Delsarte–Yudin bounds for 69 quaternionic lines on ℍP² with the Riesz repulsion 1/r⁴

N = 69 lines in quaternionic 3-space act as classical particles. Unit vectors x and y have the distance r = √(1 − |⟨x,y⟩|²). The energy E sums 1/r⁴ over all 2346 pairs, and E₀ is its minimum.

Bounds are rounded outwards (lower ones down, upper ones up). Gaps come from the printed bounds, and shares of the gap are rounded so that they add up.

With t = |⟨x,y⟩|², a pair has f(t) = 1/(1 − t)². The zonal polynomials of ℍP² are P₁ = (3t − 1)/2, P₂ = (28t² − 21t + 3)/10, P₃ = (30t³ − 36t² + 12t − 1)/5, P₄ = (99t⁴ − 165t³ + 90t² − 18t + 1)/7, … By the addition theorem, each structure factor S_k = 1 + (2/69) Σ_pairs P_k(t) is a sum of squares. For h = Σ c_k P_k,
E = 2380.5 c₀ − 34.5 h(1) + Σ_pairs (f − h) + 34.5 Σ_(k≥1) c_k S_k,
so E₀ ≥ 2380.5 c₀ − 34.5 h(1) if h ≤ f and c₁, c₂, … ≥ 0.

Where should h touch f? The uniform moments are ⟨t^j⟩ = 1/3, 1/7, 1/14, 5/126, … If S₁ to S_m vanished, a particle's 68 partners would have Σ t^j = 69⟨t^j⟩ − 1 = 22, 62/7, 55/14, 73/42, … up to j = m. Rule m, the Gauss or Radau quadrature for these sums, puts w partners at each root t of a polynomial. As f's derivatives are nonnegative, its Hermite interpolant there is an h ≤ f. Each has c_k ≥ 0, and proves E₀ ≥ 34.5 Σ w f. The last column is the rule's own 1 + Σ w P_(m+1)(t), which no real configuration can make negative. All entries are calculated from the unrounded t and w.
m | polynomial | t (w) | f(t) | lower bound | S_(m+1)
1 | 34t − 11 | 11/34 (68) | 2.185 | 5126 | −4.9
2 | t(77t − 31) | 0 (13.35), 0.403 (54.65) | 1.000, 2.802 | 5743 | −2.2
3 | 252t² − 154t + 17 | 0.145 (30.2), 0.467 (37.8) | 1.367, 3.513 | 6005.6 | 0.92
At m = 4, the rule has a root outside (0, 1). Rule 3 has S₅ = 1.9, S₆ = 0.57, S₇ = 0.76, S₈ = 1.3, S₉ = 0.97, and nothing negative up to k = 16, so by duality those degrees add nothing.

For an explicit h of degree 3, round the nodes to 0.15, 0.15, 0.45, 0.45 (doubled where h is tangent). Calculated unrounded and shown to 4 decimals, f's divided differences are
order 0: 1.3841, 1.3841, 3.3058, 3.3058
order 1: 3.2567, 6.4057, 12.021
order 2: 10.4967, 18.7179
order 3: 27.404
h = 1.3841 + 3.2567(t − 0.15) + 10.4967(t − 0.15)² + 27.404(t − 0.15)²(t − 0.45)
= 0.8543 + 4.4238t − 10.0563t² + 27.404t³
= 2.8497 + 7.0557 P₁ + 8.153 P₂ + 4.5673 P₃.
Here f − h = (t − 0.15)²(t − 0.45)² f⁽⁴⁾(ξ)/24 ≥ 0, h(1) = 22.626 and E₀ ≥ 6003.

The best of 898 numerical descents has, numerically, 69 inequivalent sites, with t from 0.017 to 0.554. Its verified energy gives 6005.6 ≤ E₀ ≤ 6043.0. Random positions average 7820, so the correlation energy (the amount that the upper bound saves) is 1777. Relative to the correlation energy, the gap is 52% at degree 1, 17% at 2 and 2.1% at 3.

Of the remaining gap of 37.4, Σ (f − h) supplies 88.2% (all shares are uncertified, and from unrounded values). Here the trial's pairs are assigned to the relaxed optimum's nearest shell in t:
r | partners, relaxed | partners, trial | share of gap
0.730 | 37.8 | 37.22 | 52.6%
0.925 | 30.2 | 30.78 | 35.6%
The S_k supply 11.8%. Forbidding P_k at degree 3 adds the last column to the relative gap. A 0 means zero within the solvers' tolerance.
k | c_k | relaxed S_k | trial S_k | share of gap | loss
1 | 7.18 | 0 | 6.5×10⁻⁵ | under 0.1% | 171%
2 | 8.49 | 0 | 0.0018 | 1.4% | 49%
3 | 4.87 | 0 | 0.023 | 10.4% | 15%

No slack term can exceed the gap, so a ground state has every r ≥ 0.37 (by interval bounds on the last f − h; the trial's least is 0.668) and S₁ ≤ 37.4/(34.5c₁) ≤ 0.16.